Relaxation rate of a facilitated spin chain with a softened constraint

In equilibrium the sites of an infinite chain independently hold 0 or 1, with probabilities 1/4 and 3/4. Site i is redrawn at rate 1 if at least one of the sets {i − 1, i + 2} and {i + 1, i + 2, i + 3} holds only 1's, and at rate 1/10 otherwise. Bound the generator's gap Δ.

All bounds are rounded outwards (lower ones down, upper ones up). The percentage width comes from the printed bounds, as does the percentage after “at least”, which is rounded down.

Minus the generator is H = Σhᵢ, where hᵢ = g(1 − average over site i), and the rate g depends on the context, which is written with a dot for that site. Comparison with independent sites gives Δ ≥ 1/10.

On 2 free sites (in parentheses) between fixed ones, the slowest blocks of H are
0(00,01,10,11)000 (and 5 more with this spectrum): [[6,−3,−3,0], [−1,4,0,−3], [−1,0,4,−3], [0,−1,−1,2]]/40, eigenvalues 0, 1/10 (×2), 1/5
0(00,01,10,11)010 (and 3 more with this spectrum): [[6,−3,−3,0], [−1,4,0,−3], [−1,0,31,−30], [0,−1,−10,11]]/40, characteristic polynomial x(10x − 1)(400x² − 480x + 71), eigenvalues 0, 1/10, (12 − √73)/20, (12 + √73)/20
0(00,01,10,11)110: [[6,−3,−3,0], [−1,31,0,−30], [−1,0,31,−30], [0,−10,−10,20]]/40, characteristic polynomial x(40x − 31)(40x² − 57x + 8), eigenvalues 0, (57 − √1969)/80, 31/40, (57 + √1969)/80
1(00,01,10,11)100 (and 1 more with this spectrum): [[33,−3,−30,0], [−1,31,0,−30], [−10,0,13,−3], [0,−10,−1,11]]/40, eigenvalues 0, 1/10, 1, 11/10

On 3 free sites, the slowest blocks of H are
0(000,001,010,011,100,101,110,111)000 (and 1 more with this spectrum): [[9,−3,−3,0,−3,0,0,0], [−1,7,0,−3,0,−3,0,0], [−1,0,7,−3,0,0,−3,0], [0,−1,−1,5,0,0,0,−3], [−1,0,0,0,7,−3,−3,0], [0,−1,0,0,−1,5,0,−3], [0,0,−1,0,−1,0,5,−3], [0,0,0,−1,0,−1,−1,3]]/40, eigenvalues 0, 1/10 (×3), 1/5 (×3), 3/10
0(000,001,010,011,100,101,110,111)010 (and 3 more with this spectrum): [[9,−3,−3,0,−3,0,0,0], [−1,7,0,−3,0,−3,0,0], [−1,0,34,−30,0,0,−3,0], [0,−1,−10,14,0,0,0,−3], [−1,0,0,0,7,−3,−3,0], [0,−1,0,0,−1,5,0,−3], [0,0,−1,0,−1,0,32,−30], [0,0,0,−1,0,−1,−10,12]]/40, characteristic polynomial x(10x − 1)²(5x − 1)(400x² − 480x + 71)(400x² − 560x + 123), eigenvalues 0, 1/10 (×2), (12 − √73)/20, 1/5, (14 − √73)/20, …

Upper bounds. A test function Σₓe^(ikx)uₓ gives Δ ≤ f/S, its Dirichlet form over its variance, per site. Below, [w] is 1 where the string w occurs and 0 elsewhere. For u = [000] at k = 0, f sums probability × rate × |change|² over one direction of each move that contributes: 00(1→0)00 3/1024 × 1/40 × 9; 00(1→0)01 9/1024 × 1/40 × 4; 00(1→0)10 9/1024 × 1/40 × 1; 00(1→0)110 27/4096 × 1/40 × 1; 00(1→0)111 81/4096 × 1/4 × 1; 10(1→0)00 9/1024 × 1/40 × 4; 10(1→0)01 27/1024 × 1/40 × 1; 1(1→0)00 9/256 × 1/40 × 1. S is the Fourier sum of the covariances at all distances, and both come from unrounded values. The best few distinct bounds from each length of string, with k the best multiple of π/2 or π/3 for each u:
u | mean | covariance at distance 0, 1, … | k | S | f | Δ ≤
[0] | 1/4 | 3/16 | 0 | 3/16 | 1077/8192 | 359/512
[00] | 1/16 | 15/256, 3/256 | 0 | 21/256 | 0.05325 | 0.650
[01] | 3/16 | 39/256, −9/256 | π | 57/256 | 861/5120 | 287/380
[000] | 1/64 | 63/4096, 15/4096, 3/4096 | 0 | 99/4096 | 1521/163840 | 169/440
[010] | 3/64 | 183/4096, −9/4096, 27/4096 | π | 255/4096 | 681/20480 | 227/425
[0000] | 1/256 | 255/65536, 63/65536, 15/65536, 3/65536 | 0 | 417/65536 | 0.00281 | 0.442
[00000] | 1/1024 | 0.000976, 0.000243, 0.0000601, 0.0000143, … | 0 | 0.001616 | 0.0008234 | 0.510
[000000] | 1/4096 | 0.000244, 0.0000610, 0.0000152, 3.76×10⁻⁶, … | 0 | 0.0004061 | 0.0002364 | 0.583
Optimizing u on 2, 3, 7, 9 sites (2, 4, 64, 256 parameters, 0.5 s) gives Δ ≤ 0.615, 0.358, 0.311, 0.307 at k = 0.

Lower bounds. Let εₘ be the least nonzero level of m consecutive terms with the worst fixed boundary. Terms more than 3 apart commute, so their products are ≥ 0, and ‖h‖ ≤ 1. Squaring the block and adding its translates, as Knabe did, then gives Δ ≥ (mεₘ − 3²)/(m − 3), which no length below makes positive. More flexibly, a semidefinite program makes Σᵢⱼhᵢhⱼ/(m − |i − j|) − γΣhᵢ/m + Y⊗1 − 1⊗Y ≥ 0 on the block, where Y acts on the excited states of m − 1 terms, within each class of strings that they connect. Over all translates Y cancels and only distant products are missing, so H² ≥ γH and Δ ≥ γ.
m | largest matrix | εₘ ≥ | that boundary | unknowns in Y | γ | seconds
4 | 16 | 1/10 | 0…000 | 448 | 0.191 | 0.2
5 | 32 | 1/10 | 0…000 | 1920 | 0.262 | 2
6 | 64 | 1/10 | 0…000 | 7936 | 0.291 | 72
7 | 128 | 0.099999 | 0…000 | – | not run | 0.1
8 | 256 | 0.099999 | 0…000 | – | not run | 0.6

What mattered at m = 5. Each version of that inequality is limited by a worst block state (uncertified), whose products at distance 0, 1, … add up to about the best γ, in units of its energy. With Y = 0 it has 70, 5, 9, 15, 1% of its energy on successive terms, whereas Y forces equal shares.
version | % of its energy in the leading contexts | products by distance | γ
Y = 0 | 0·111: 49, 1·111: 19, 0·110: 7, 0·101: 6, the rest: 19 | 0.750, −0.096, −0.210, −0.499, 0.015 | none
no products beyond distance 3 | 1·101: 17, 1·001: 11, 0·111: 10, 1·111: 9, the rest: 53 | 0.338, −0.028, −0.076, −0.032 | 0.202
full | 0·111: 14, 0·001: 12, 1·001: 11, 0·011: 10, the rest: 53 | 0.327, −0.026, −0.046, −0.028, 0.036 | 0.262

So 0.291 ≤ Δ ≤ 0.307, a width of 5.2% of the upper bound. The level ε₈ ≤ 0.100001, with ≈0, ≈0, ≈0, ≈0, ≈0, ≈0, 50, 50% of its energy on successive terms (averaged over its degenerate states), lies at least 65% below Δ: the ends put it inside the bulk gap.